Delsarte–Yudin bounds for 101 particles on the sphere S³ with the Riesz repulsion 1/r^(3/2)

N = 101 classical particles lie on the unit sphere in ℝ⁴, and r is the chord between two. The energy E sums 1/r^(3/2) over all 5050 pairs, and E₀ is its minimum.

Bounds are rounded outwards (lower ones down, upper ones up). Gaps come from the printed bounds.

With t = x·y = 1 − r²/2, a pair has f(t) = 1/(2 − 2t)^(3/4). The zonal polynomials of S³ are P₁ = t, P₂ = (4t² − 1)/3, P₃ = 2t³ − t, P₄ = (16t⁴ − 12t² + 1)/5, P₅ = (16t⁵ − 16t³ + 3t)/3, P₆ = (64t⁶ − 80t⁴ + 24t² − 1)/7, … By the addition theorem, each structure factor S_k = 1 + (2/101) Σ_pairs P_k(t) is a sum of squares. For h = Σ c_k P_k,
E = 5100.5 c₀ − 50.5 h(1) + Σ_pairs (f − h) + 50.5 Σ_(k≥1) c_k S_k,
so E₀ ≥ 5100.5 c₀ − 50.5 h(1) if h ≤ f and c₁, c₂, … ≥ 0.

Where should h touch f? The uniform moments are ⟨t^j⟩ = 0, 1/4, 0, 1/8, 0, 5/64, 0, 7/128, 0, … If S₁ to S_m vanished, a particle's 100 partners would have Σ t^j = 101⟨t^j⟩ − 1 = −1, 97/4, −1, 93/8, −1, 441/64, −1, 579/128, −1, … up to j = m. Rule m, the Gauss or Radau quadrature for these sums, puts w partners at each root t of a polynomial. As f's derivatives are nonnegative, its Hermite interpolant there is an h ≤ f. Each has c_k ≥ 0, and proves E₀ ≥ 50.5 Σ w f. The last column is the rule's own 1 + Σ w P_(m+1)(t), which no real configuration can make negative. The table skips some m, and its entries are calculated from the unrounded t and w.
m | polynomial | t (w) | f(t) | lower bound | S_(m+1)
1 | 100t + 1 | −0.010 (100) | 0.5902 | 2980 | −32
2 | (t + 1)(132t − 31) | −1 (19.83), 0.235 (80.17) | 0.3536, 0.7268 | 3296 | −36
3 | 128t² + 4t − 31 | −0.508 (49.43), 0.477 (50.57) | 0.4369, 0.9665 | 3558 | −18
4 | (t + 1)(186t² − 54t − 31) | −1 (7.01), −0.288 (55.14), 0.578 (37.85) | 0.3536, 0.4918, 1.137 | 3667 | −20
5 | 174t³ + 12t² − 83t − 2 | −0.714 (24.38), −0.024 (49.32), 0.669 (26.3) | 0.3969, 0.5841, 1.364 | 3754.4 | −12
7 | 1136t⁴ + 160t³ − 792t² − 60t + 61 | −0.817 (13.15), −0.336 (34.79), 0.260 (35.97), 0.753 (16.09) | 0.3800, 0.4784, 0.7450, 1.696 | 3823.5 | −7.3
8 | (t + 1)(4880t⁴ − 992t³ − 2928t² + 372t + 183) | −1 (1.69), −0.700 (19.09), −0.206 (34.41), 0.338 (31), 0.771 (13.82) | 0.3536, 0.3994, 0.5168, 0.8099, 1.798 | 3835.51 | −6.2
9 | 736t⁵ + 240t⁴ − 640t³ − 144t² + 102t + 9 | −0.879 (7.3), −0.545 (22.4), −0.082 (31.43), 0.397 (26.5), 0.783 (12.38) | 0.3706, 0.4291, 0.5604, 0.8688, 1.868 | 3841.42 | −2.0
10 | (t + 1)(5952t⁵ + 880t⁴ − 4960t³ − 528t² + 744t + 33) | −1 (0.75), −0.818 (9.72), −0.482 (22.51), −0.044 (29.73), 0.411 (25.2), 0.785 (12.09) | 0.3536, 0.3798, 0.4426, 0.5759, 0.8845, 1.882 | 3842.32 | 3.5
At m = 11, the rule has a root outside (−1, 1). Rule 10 has S₁₂ = 9.4, S₁₃ = −3.7, S₁₄ = −2.7, S₁₅ = 1.4, S₁₆ = 1.1.

For an explicit h of degree 5, round the nodes to −0.7, −0.7, 0, 0, 0.7, 0.7 (doubled where h is tangent). Calculated unrounded and shown to 5 decimals, f's divided differences are
order 0: 0.39938, 0.39938, 0.5946, 0.5946, 1.46685, 1.46685
order 1: 0.1762, 0.27888, 0.44595, 1.24607, 3.66713
order 2: 0.14669, 0.23867, 1.14303, 3.45866
order 3: 0.13139, 0.64597, 3.30805
order 4: 0.36756, 1.90149
order 5: 1.09566
h = 0.39938 + 0.1762(t + 0.7) + 0.14669(t + 0.7)² + 0.13139(t + 0.7)²t + 0.36756(t + 0.7)²t² + 1.09566(t + 0.7)²t²(t − 0.7)
= 0.5946 + 0.44595t + 0.13493t² + 0.10909t³ + 1.13452t⁴ + 1.09566t⁵
= 0.77015 + 0.84289 P₁ + 0.73937 P₂ + 0.60238 P₃ + 0.35454 P₄ + 0.20544 P₅.
Here f − h = (t + 0.7)²t²(t − 0.7)² f⁽⁶⁾(ξ)/720 ≥ 0, h(1) = 3.51477 and E₀ ≥ 3750.

Rule 10 violates S₁₃ ≥ 0. Linear programs go further, with h ≤ f proved in interval arithmetic.
degree | k > 10 held at S_k ≈ 0 | nearest shells t (w) with w ≥ 0.01, uncertified | lower bound | next S_k ≤ −0.002 (k ≤ 30) | seconds
13 | 13 | −0.034 (29), 0.413 (24.94), 0.785 (12.06) | 3842.41 | S₁₄ = −5.7 | 0.05
14 | 13, 14 | 0.013 (23.95), 0.421 (23.98), 0.786 (11.95) | 3842.64 | S₁₅ = −4.4 | 0.07
15 | 13, 14, 15 | 0.141 (13.68), 0.436 (21.51), 0.787 (11.8) | 3842.92 | S₁₆ = −1.9 | 0.08
16 | 13, 14, 15, 16 | 0.203 (12.5), 0.447 (19.64), 0.787 (11.73) | 3843.04 | S₁₇ = −1.9 | 0.08
30 | 13, 14, 15, 16, 17, 21, 22, 26, 27 | 0.287 (12.75), 0.467 (15.7), 0.788 (11.6) | 3843.26 | – | 0.1

The best of 1000 numerical descents has, numerically, 13 kinds of site, with t from −0.969 to 0.829. Its verified energy gives 3843.26 ≤ E₀ ≤ 3845.49. Random positions average 4358.0, so the correlation energy (the amount that the upper bound saves) is 512.5. Relative to the correlation energy, the gap is 169% at degree 1, 107% at 2, 56% at 3, 35% at 4, 18% at 5, 4.3% at 7, 1.9% at 8, 0.79% at 9, 0.62% at 10, 0.60% at 13, 0.56% at 14, 0.50% at 15, 0.48% at 16 and 0.44% at 30.

Of the remaining gap of 2.23, Σ (f − h) supplies 56.2% (all shares are uncertified, and from unrounded values). Here the trial's pairs are assigned to the relaxed optimum's nearest shell in t, for the first 7 of 10:
r | partners, relaxed | partners, trial | share of gap
0.651 | 11.6 | 11.88 | 49.6%
1.032 | 15.7 | 16.4 | 3.0%
1.194 | 12.7 | 11.6 | 0.1%
1.388 | 5.36 | 7.25 | under 0.1%
1.469 | 18.6 | 17.13 | under 0.1%
1.599 | 8.79 | 7.72 | under 0.1%
1.702 | 4.74 | 6.77 | under 0.1%
The S_k supply 43.8%, with 16.6% from those that the next table leaves out. Forbidding P_k at degree 30 adds the last column to the relative gap. A 0 means zero within the solvers' tolerance.
k | c_k | relaxed S_k | trial S_k | share of gap | loss
1 | 0.932 | 0 | 1.0×10⁻⁶ | under 0.1% | 328%
2 | 0.924 | 0 | 0.00027 | 0.6% | 147%
8 | 0.0894 | 0 | 0.011 | 2.3% | 3.4%
9 | 0.0336 | 0 | 0.18 | 13.9% | 1.1%
10 | 0 | 0.18 | 0.68 | 0% | 0
11 | 0 | 5.7 | 4.8 | 0% | 0
12 | 0 | 3.0 | 2.5 | 0% | 0
13 | 0.0114 | 0 | 0.26 | 6.6% | 0.11%
14 | 0.0101 | 0 | 0.17 | 3.8% | 0.14%

No slack term can exceed the gap, so a ground state has every r ≥ 0.28 (by interval bounds on the last f − h; the trial's least is 0.585) and S₁ ≤ 2.23/(50.5c₁) ≤ 0.048, or |Σx| ≤ 2.3.